Rotating before bounding: six Pauli strings on two qubits

Each site has a spin ½ with Pauli matrices X, Y, Z, and a string is a product of these. Enclose the lowest eigenvalue E₀ of
  (a) H = −2Z₁ − 2X₁X₂ + 3Z₁X₂ − 3Y₁X₂ + 3X₁Z₂ − 3Z₁Y₂
  (b) H = −Z₁ + 3X₁X₂ + Z₁X₂ + Y₁X₂ − X₁Z₂ + 3Z₁Y₂
  (c) H = 2Z₁ − 2X₁X₂ + 2Z₁X₂ − 2Y₁X₂ + X₁Z₂ + Z₁Y₂

Bounds, including intermediate ones, are rounded outwards (lower ones down, upper ones up). Percentages come from the rounded numbers as printed.

(a) A sum Σ aP of mutually anticommuting strings squares to Σ a², so it is at least −√(Σ a²). Splitting the terms into such groups,
  −2Z₁ + 3X₁Z₂ ≥ −√(4 + 9) = −√13
  −2X₁X₂ + 3Z₁X₂ − 3Y₁X₂ ≥ −√(4 + 9 + 9) = −√22
  −3Z₁Y₂ ≥ −3
and E₀ ≥ −3 − √13 − √22 ≥ −11.2960.

A unitary U = exp(iθG/2) keeps the spectrum but changes this bound, so G and θ can be chosen to improve it. A string P that anticommutes with G becomes U†PU = cP + i·sPG, where c = cos θ and s = sin θ. G = Z₂ with c = 0.6, s = −0.8 sends
  −2X₁X₂ → −1.2X₁X₂ + 1.6X₁Y₂, 3Z₁X₂ → 1.8Z₁X₂ − 2.4Z₁Y₂, −3Y₁X₂ → −1.8Y₁X₂ + 2.4Y₁Y₂, −3Z₁Y₂ → −1.8Z₁Y₂ − 2.4Z₁X₂
and gives H′ = −2Z₁ − 1.2X₁X₂ + 1.6X₁Y₂ − 0.6Z₁X₂ − 4.2Z₁Y₂ − 1.8Y₁X₂ + 2.4Y₁Y₂ + 3X₁Z₂.
G = X₁X₂ with c = 0.96, s = 0.28 sends
  −2Z₁ → −1.92Z₁ + 0.56Y₁X₂, 1.6X₁Y₂ → 1.536X₁Y₂ + 0.448Z₂, −0.6Z₁X₂ → −0.576Z₁X₂ + 0.168Y₁, −1.8Y₁X₂ → −1.728Y₁X₂ − 0.504Z₁, 3X₁Z₂ → 2.88X₁Z₂ − 0.84Y₂
and gives H″ = −2.424Z₁ − 1.168Y₁X₂ − 1.2X₁X₂ + 1.536X₁Y₂ + 0.448Z₂ − 0.576Z₁X₂ + 0.168Y₁ − 4.2Z₁Y₂ + 2.4Y₁Y₂ + 2.88X₁Z₂ − 0.84Y₂.

Grouping again,
  −2.424Z₁ + 0.168Y₁ − 1.2X₁X₂ + 2.88X₁Z₂ ≥ −3.955
  −0.576Z₁X₂ − 1.168Y₁X₂ − 0.84Y₂ ≥ −1.55
  0.448Z₂ + 1.536X₁Y₂ − 4.2Z₁Y₂ + 2.4Y₁Y₂ ≥ −5.096
so E₀ ≥ −10.601.

For an upper bound, use the original H and take the state (unnormalized, with Z = 1 on ↑):
  (2 + 4i)|↑↑⟩ − 5|↑↓⟩ + (−2 − 3i)|↓↑⟩ + (−3 + i)|↓↓⟩ on sites 1 and 2, with ⟨Z₁⟩ = 11/34, ⟨X₁X₂⟩ = 4/17, ⟨X₁Z₂⟩ = −31/34, ⟨Y₁X₂⟩ = 29/34, ⟨Z₁X₂⟩ = −13/34, ⟨Z₁Y₂⟩ = 31/34
This gives ⟨H⟩ = −2·(11/34) − 2·(4/17) + 3·(−13/34) − 3·(29/34) + 3·(−31/34) − 3·(31/34) = −175/17 ≤ −10.2941.

Hence −10.601 ≤ E₀ ≤ −10.2941, a gap of 3.0% of the trial energy's depth below the spectrum's mean (at 0). Numerically (uncertified) E₀ ≈ −10.3413, so the lower bound has 85% of the slack.

(b) Grouping the terms,
  −Z₁ + 3X₁X₂ + Y₁X₂ ≥ −√(1 + 9 + 1) = −√11
  Z₁X₂ + 3Z₁Y₂ ≥ −√(1 + 9) = −√10
  −X₁Z₂ ≥ −1
and E₀ ≥ −1 − √10 − √11 ≥ −7.4790.

G = Z₁ with c = 0.96, s = −0.28 sends
  3X₁X₂ → 2.88X₁X₂ − 0.84Y₁X₂, Y₁X₂ → 0.96Y₁X₂ + 0.28X₁X₂, −X₁Z₂ → −0.96X₁Z₂ + 0.28Y₁Z₂
and gives H′ = −Z₁ + 3.16X₁X₂ + 0.12Y₁X₂ + Z₁X₂ − 0.96X₁Z₂ + 0.28Y₁Z₂ + 3Z₁Y₂.

Grouping again,
  −Z₁ + 3.16X₁X₂ − 0.96X₁Z₂ ≥ −3.451
  Z₁X₂ + 3Z₁Y₂ ≥ −3.163
  0.12Y₁X₂ + 0.28Y₁Z₂ ≥ −0.305
so E₀ ≥ −6.919.

For an upper bound, use the original H and take the state:
  (1 − 6i)|↑↑⟩ − 6|↑↓⟩ + (4 + i)|↓↑⟩ + 4i|↓↓⟩ on sites 1 and 2, with ⟨Z₁⟩ = 20/53, ⟨X₁X₂⟩ = −48/53, ⟨X₁Z₂⟩ = ⟨Y₁X₂⟩ = −2/53, ⟨Z₁X₂⟩ = −10/53, ⟨Z₁Y₂⟩ = −52/53
This gives ⟨H⟩ = −20/53 + 3·(−48/53) − 10/53 − 2/53 + 2/53 + 3·(−52/53) = −330/53 ≤ −6.2264.

Hence −6.919 ≤ E₀ ≤ −6.2264, a gap of 11% of the trial energy's depth below the spectrum's mean (at 0). Numerically E₀ ≈ −6.2564, so the lower bound has 96% of the slack.

(c) Grouping the terms,
  2Z₁ − 2X₁X₂ − 2Y₁X₂ ≥ −√(4 + 4 + 4) = −2√3
  2Z₁X₂ + Z₁Y₂ ≥ −√(4 + 1) = −√5
  X₁Z₂ ≥ −1
and E₀ ≥ −1 − 2√3 − √5 ≥ −6.7002.

G = X₁X₂ with c = 0.6, s = −0.8 sends
  2Z₁ → 1.2Z₁ + 1.6Y₁X₂, 2Z₁X₂ → 1.2Z₁X₂ + 1.6Y₁, −2Y₁X₂ → −1.2Y₁X₂ + 1.6Z₁, X₁Z₂ → 0.6X₁Z₂ + 0.8Y₂
and gives H′ = 2.8Z₁ + 0.4Y₁X₂ − 2X₁X₂ + 1.2Z₁X₂ + 1.6Y₁ + 0.6X₁Z₂ + 0.8Y₂ + Z₁Y₂.
G = Z₂ with c = 0.6, s = 0.8 sends
  0.4Y₁X₂ → 0.24Y₁X₂ + 0.32Y₁Y₂, −2X₁X₂ → −1.2X₁X₂ − 1.6X₁Y₂, 1.2Z₁X₂ → 0.72Z₁X₂ + 0.96Z₁Y₂, 0.8Y₂ → 0.48Y₂ − 0.64X₂, Z₁Y₂ → 0.6Z₁Y₂ − 0.8Z₁X₂
and gives H″ = 2.8Z₁ + 0.24Y₁X₂ + 0.32Y₁Y₂ − 1.2X₁X₂ − 1.6X₁Y₂ − 0.08Z₁X₂ + 1.56Z₁Y₂ + 1.6Y₁ + 0.6X₁Z₂ + 0.48Y₂ − 0.64X₂.

Grouping again,
  2.8Z₁ + 1.6Y₁ − 1.2X₁X₂ + 0.6X₁Z₂ − 1.6X₁Y₂ ≥ −3.842
  −0.64X₂ + 1.56Z₁Y₂ + 0.32Y₁Y₂ ≥ −1.717
  −0.08Z₁X₂ + 0.24Y₁X₂ + 0.48Y₂ ≥ −0.543
so E₀ ≥ −6.102.

For an upper bound, use the original H and take the state:
  |↑↑⟩ + (3 − 2i)|↑↓⟩ + 7|↓↑⟩ + (6 + 2i)|↓↓⟩ on sites 1 and 2, with ⟨Z₁⟩ = −75/103, ⟨X₁X₂⟩ = 54/103, ⟨X₁Z₂⟩ = −14/103, ⟨Y₁X₂⟩ = 32/103, ⟨Z₁X₂⟩ = −78/103, ⟨Z₁Y₂⟩ = −32/103
This gives ⟨H⟩ = 2·(−75/103) − 2·(54/103) + 2·(−78/103) − 2·(32/103) − 14/103 − 32/103 = −524/103 ≤ −5.0873.

Hence −6.102 ≤ E₀ ≤ −5.0873, a gap of 20% of the trial energy's depth below the spectrum's mean (at 0). Numerically E₀ ≈ −5.1124, so the lower bound has 98% of the slack.